Ground-state bootstrap of an anharmonic well in a magnetic field

A spinless particle of unit mass and charge moves in ℝ², with ħ = 1, in a uniform field B = 2 across the plane. H = ½(p − A)² + V, with A = ½B(−y, x) and
  V = 0.5x² + 0.5x⁴ + 0.5y² + 0.5y⁴ + 2x²y² − 0.5y³.
Bound the ground energy E₀ on both sides.

Bounds, including those on V and trial energies, are rounded outwards (lower ones down, upper ones up). Widths and growth factors come from the printed numbers, and keep two significant digits.

Expanded,
  H = 0.5p_x² + 0.5p_y² − xp_y + yp_x + 0.5x⁴ + 2x²y² + 0.5y⁴ − 0.5y³ + x² + y².
Means are averaged over the symmetry x → −x with complex conjugation. The equations of motion are
  i[H, x] = p_x + y
  i[H, y] = p_y − x
  i[H, p_x] = p_y − 2x³ − 4xy² − 2x
  i[H, p_y] = −p_x − 4x²y − 2y³ + 1.5y² − 2y
and stationarity gives
  O = x: ⟨p_x⟩ + ⟨y⟩ = 0
  O = p_y: −⟨p_x⟩ − 4⟨x²y⟩ − 2⟨y³⟩ + 1.5⟨y²⟩ − 2⟨y⟩ = 0
  O = xy: ⟨xp_y⟩ + ⟨yp_x⟩ − ⟨x²⟩ + ⟨y²⟩ = 0
  O = xp_x: ⟨p_x²⟩ + ⟨xp_y⟩ + ⟨yp_x⟩ − 2⟨x⁴⟩ − 4⟨x²y²⟩ − 2⟨x²⟩ = 0
  O = yp_y: ⟨p_y²⟩ − ⟨xp_y⟩ − ⟨yp_x⟩ − 4⟨x²y²⟩ − 2⟨y⁴⟩ + 1.5⟨y³⟩ − 2⟨y²⟩ = 0
No operator lowers the ground energy, so ⟨O†[H, O]⟩ ≥ 0:
  O = x − iy: −⟨xp_y⟩ + ⟨yp_x⟩ + ⟨x²⟩ + ⟨y²⟩ + 1 ≥ 0
  O = p_x + ip_y: −⟨p_x²⟩ − ⟨p_y²⟩ + 2⟨x³p_y⟩ − 4⟨x²yp_x⟩ + 4⟨xy²p_y⟩ − 2⟨y³p_x⟩ + 1.5⟨y²p_x⟩ + 2⟨xp_y⟩ − 2⟨yp_x⟩ + 5⟨x²⟩ + 5⟨y²⟩ − 1.5⟨y⟩ + 2 ≥ 0
  O = p_x − ip_y: ⟨p_x²⟩ + ⟨p_y²⟩ − 2⟨x³p_y⟩ + 4⟨x²yp_x⟩ − 4⟨xy²p_y⟩ + 2⟨y³p_x⟩ − 1.5⟨y²p_x⟩ − 2⟨xp_y⟩ + 2⟨yp_x⟩ + 5⟨x²⟩ + 5⟨y²⟩ − 1.5⟨y⟩ + 2 ≥ 0
  O = p_x − ix: −⟨p_x²⟩ + ⟨xp_y⟩ − ⟨yp_x⟩ − 2⟨x⁴⟩ − 4⟨x²y²⟩ + ⟨x²⟩ + 2⟨y²⟩ + 1.5 ≥ 0
  O = p_y − iy: −⟨p_y²⟩ + ⟨xp_y⟩ − ⟨yp_x⟩ − 4⟨x²y²⟩ − 2⟨y⁴⟩ + 1.5⟨y³⟩ + 2⟨x²⟩ + ⟨y²⟩ − 1.5⟨y⟩ + 1.5 ≥ 0
Products of x and p are Weyl-ordered.

The lowest Landau level and V ≥ −0.001, which a sum of squares proves, give E₀ ≥ 0.999. With mixed moments, H equals 1.57 + v†Gv, where the positive pivots of G's Gaussian elimination show that it is a sum of squares:
  v = (ip_y, p_x, y², ixy, x², y, ix, 1), G = [0.5, 0.287, −0.078, 0, −0.072, 0.864, −0.5, −0.0247; 0.287, 0.5, 0, −0.199, 0, 0.5, −0.869, 0; −0.078, 0, 0.5, −0.026, 0.489, −0.25, 0, −0.263; 0, −0.199, −0.026, 1.022, −0.024, −0.002, 0.238, −0.009; −0.072, 0, 0.489, −0.024, 0.5, −0.238, 0, −0.264; 0.864, 0.5, −0.25, −0.002, −0.238, 1.526, −0.87, 0.0215; −0.5, −0.869, 0, 0.238, 0, −0.87, 1.528, 0; −0.0247, 0, −0.263, −0.009, −0.264, 0.0215, 0, 0.163], pivots ≈ 0.50, 0.34, 0.48, 0.90, 0.022, 0.0051, 0.0047, 0.0096
So E₀ ≥ 1.57.

By themselves, squares O†O with O above weight 2 add nothing, since their leading terms can't cancel. They count in the rows that impose both ⟨O†O⟩ ≥ 0 and ⟨O†[H, O]⟩ ≥ 0. The weights are 1 for x and y and 2 for each momentum. The table has the least and greatest ⟨H⟩ that the constraints allow, for all O up to a weight, from exactly checked semidefinite duals. The width between them is relative to E₀ − min V ≈ 1.78.

constraints | free moments | lower | upper | width | seconds
squares only | 16 | 1.58 | none | — | 0.02
both, weight 2 | 13 | 1.58 | 2.14 | 0.31 | 0.05
both, weight 3 | 27 | 1.7771 | 1.794 | 0.0095 | 0.1
both, weight 4 | 43 | 1.7782163 | 1.778320 | 5.8×10⁻⁵ | 0.4
both, weight 5 | 70 | 1.77822168 | 1.77822180 | 6.7×10⁻⁸ | 2

A trial state with 46 oscillator states a mode gives E₀ ≤ 1.77822169. With constraints left out at weight 3, each bound's distance from the opposite end of the best interval, [1.77822168, 1.77822169], grows by the factor in brackets:

restriction | lower | upper
momenta appear in no product | 1.7692 (×8.0) | 2.11 (×21)
no O above weight 2 mixes variables | 1.720 (×52) | 1.866 (×5.6)
⟨O†[H, O]⟩ ≥ 0 only to weight 2, stationarity kept | 1.58 (×180) | 2.14 (×23)
⟨O†O⟩ only to weight 2 | 1.58 (×180) | 2.13 (×22)

With ⟨H⟩ at most the trial state's energy, the constraints bound other means, beside uncertified values.

mean of | certified at weight 3 | an optimum with squares only
L = xp_y − yp_x | [0.0140, 0.0174] | 0.015
x² + y² | [0.5036, 0.5072] | 0.59
y | [0.1109, 0.1167] | 0.12
x² − y² | [−0.0273, −0.0239] | −0.038
(x² + y²)² | [0.4859, 0.4930] | 0.36

The trial states (x + iy)ᵐ exp(−(x² + y²)/4v) have energies
  m = 0: 0.25/v + 2v + 5v² ≤ 1.810 at v = 0.24
  m = 1: 0.5/v − 1 + 4v + 15v² ≤ 2.879 at v = 0.22
At B = 0, weight 3 and a trial state put the ground energy in [1.5183, 1.5204], so the diamagnetic shift is in [0.25782, 0.25993]. In other fields, at weight 3:

B | E₀ | ⟨xp_y − yp_x⟩
1 | [1.585, 1.609] | [0.002, 0.018]
3 | [2.066, 2.078] | [0.019, 0.033]
4 | [2.4260, 2.4323] | [0.024, 0.037]